Barta's bound for the Heisenberg model on a polyhedron of 10 quadrilaterals and 3 hexagons

For 18 spins 1/2, H = Σ Sᵢ·Sⱼ over 29 bonds: the path 1–2–…–18, 1–4, 1–14, 2–13, 3–8, 4–7, 5–18, 6–17, 7–10, 9–12, 11–14, 11–16, 15–18. Bound the lowest energy E with total Sᶻ = 0, and the step from E to the lowest energy with Sᶻ = 1.

Bounds are rounded outwards (lower ones down, upper ones up) unless marked “about”. Errors and the step's range come from the printed bounds.

Rotating the sublattice {1,3,5,7,9,11,13,15,17} by π about z (Marshall) makes every exchange element −1/2, so E ≥ min Hψ/ψ for any ψ > 0 on the 48,620 configurations with 9 spins down. By Lieb–Mattis the ground state has spin (9 − 9)/2 = 0, so E is its energy. If a counts antiparallel bonds, ψ = 1 has Hψ/ψ = 7.25 − a. As a is at most 29 and averages 29×2×9×9/(18×17) = 261/17, −21.75 ≤ E ≤ −8.102.

Take ψ = tᵃ with t = 1.29. Exchanging an antiparallel bond's spins adds −½t^(the change in a) to the diagonal energy. The worst configuration at each a:
a | configurations | down spins of the worst | Hψ/ψ
29 | 2 | {1,3,5,7,9,11,13,15,17} | −7.25 − ½(15t⁻⁴ + 12t⁻⁵ + 2t⁻⁶) ≥ −11.855
25 | 36 | {2,4,6,8,10,12,14,15,17} | −5.25 − ½(5 + t⁻² + 6t⁻³ + 8t⁻⁴ + 4t⁻⁵ + t⁻⁶) ≥ −11.561
24 | 32 | {1,3,5,7,9,10,13,15,17} | −4.75 − ½(t⁵ + 1 + 4t⁻² + 5t⁻³ + 10t⁻⁴ + 3t⁻⁵) ≥ −11.629
23 | 154 | {1,3,4,5,9,11,13,15,17} | −4.25 − ½(t⁶ + 2 + 6t⁻² + 2t⁻³ + 7t⁻⁴ + 4t⁻⁵ + t⁻⁶) ≥ −11.755
22 | 264 | {1,4,5,8,10,12,13,15,17} | −3.75 − ½(2t + 4 + 3t⁻¹ + 6t⁻² + 3t⁻³ + 4t⁻⁴) ≥ −11.427
21 | 816 | {1,2,5,6,8,10,12,15,16} | −3.25 − ½(4t + 6 + 2t⁻¹ + 2t⁻² + 4t⁻³ + 3t⁻⁴) ≥ −11.680
20 | 1312 | {3,5,6,7,9,11,13,14,15} | −2.75 − ½(t⁵ + t⁴ + 4 + 2t⁻¹ + 3t⁻² + 5t⁻³ + 4t⁻⁴) ≥ −11.485
19 | 2624 | {3,4,5,9,10,13,14,15,17} | −2.25 − ½(2t² + 4t + 8 + 4t⁻² + t⁻⁴) ≥ −11.877
18 | 4168 | {2,5,6,7,8,11,12,14,15} | −1.75 − ½(t⁴ + t² + 5t + 6 + t⁻¹ + 3t⁻² + t⁻⁴) ≥ −11.662
17 | 5932 | {1,2,5,6,8,9,12,15,16} | −1.25 − ½(t⁴ + 8t + 8) ≥ −11.795
16 | 7464 | {1,3,4,5,9,11,12,14,17} | −0.75 − ½(t⁶ + t³ + 2t² + 3t + 6 + 3t⁻²) ≥ −11.628
15 | 7840 | {1,6,7,8,9,13,14,15,17} | −0.25 − ½(t⁶ + 2t⁴ + t² + 2t + 9) ≥ −11.946
14 | 6808 | {1,4,6,7,8,13,14,15,17} | 0.25 − ½(t⁶ + t⁵ + 4t² + 2t + 6) ≥ −11.459
13 | 4958 | {2,3,6,7,10,11,12,16,17} | 0.75 − ½(t⁶ + 3t⁴ + 3t² + 2t + 4) ≥ −11.495
12 | 3192 | {1,2,6,7,10,11,13,14,17} | 1.25 − ½(t⁵ + 3t⁴ + 2t³ + 3t² + 2t + 1) ≥ −11.123
11 | 1772 | {1,4,5,6,7,10,11,12,14} | 1.75 − ½(3t⁵ + 3t⁴ + t³ + t² + t + 2) ≥ −11.313
10 | 696 | {2,6…10,12,13,17} | 2.25 − ½(t⁶ + t⁵ + t⁴ + 2t³ + 4t² + 1) ≥ −9.200
9 | 400 | {1,2,3,4,6,7,8,16,17} | 2.75 − ½(2t⁵ + 3t⁴ + 2t³ + 2t²) ≥ −8.787
8 | 88 | {1…5,11,12,13,14} | 3.25 − ½(t⁶ + t⁵ + 2t⁴ + 2t³ + 2t²) ≥ −7.421
7 | 62 | {6…12,16,17} | 3.75 − ½(2t⁶ + 5t⁴) ≥ −7.782
So E ≥ −11.946. Raising t worsens the row a = 15, and lowering it a = 29. Numerically, those values of a hold 1.8% and 10% of the true state's weight.

For comparison, H is the sum of the stars of 3 and 4 bonds around {1,3,5,7,9,11,13,15,17}, with the minima −(3 + 2)/4 and −(4 + 2)/4, so E ≥ −7×1.25 − 2×1.5 = −11.75.

The eigenvector certifies −10.77333 ≤ E ≤ −10.77332. Barta's and Rayleigh's bounds, each optimized, with parameters counted after symmetry and errors relative to that upper end:
  tᵃ (1 parameter, 0.1 s): −11.894 (10%) and −10.417 (3.3%)
  a factor per bond (10 parameters, 0.1 s): −11.703 (8.6%) and −10.452 (3.0%)
  + pairs at distance 2 (23 parameters, 0.5 s): −11.620 (7.9%) and −10.583 (1.8%)
  + all pairs (42 parameters, 2 s): −11.320 (5.1%) and −10.657 (1.1%)
Rayleigh's best t is about 1.394, and at its unrounded value Barta's bound is about −15.8.

With 8 spins down, such functions give [−10.904, −10.253]. So by them alone the singlet–triplet gap lies between −10.904 + 10.657 = −0.247 and −10.253 + 11.32 = 1.067, which doesn't even show its sign. That sector's eigenvector certifies [−10.30419, −10.30418], and the two eigenvectors narrow the difference to [0.46913, 0.46915].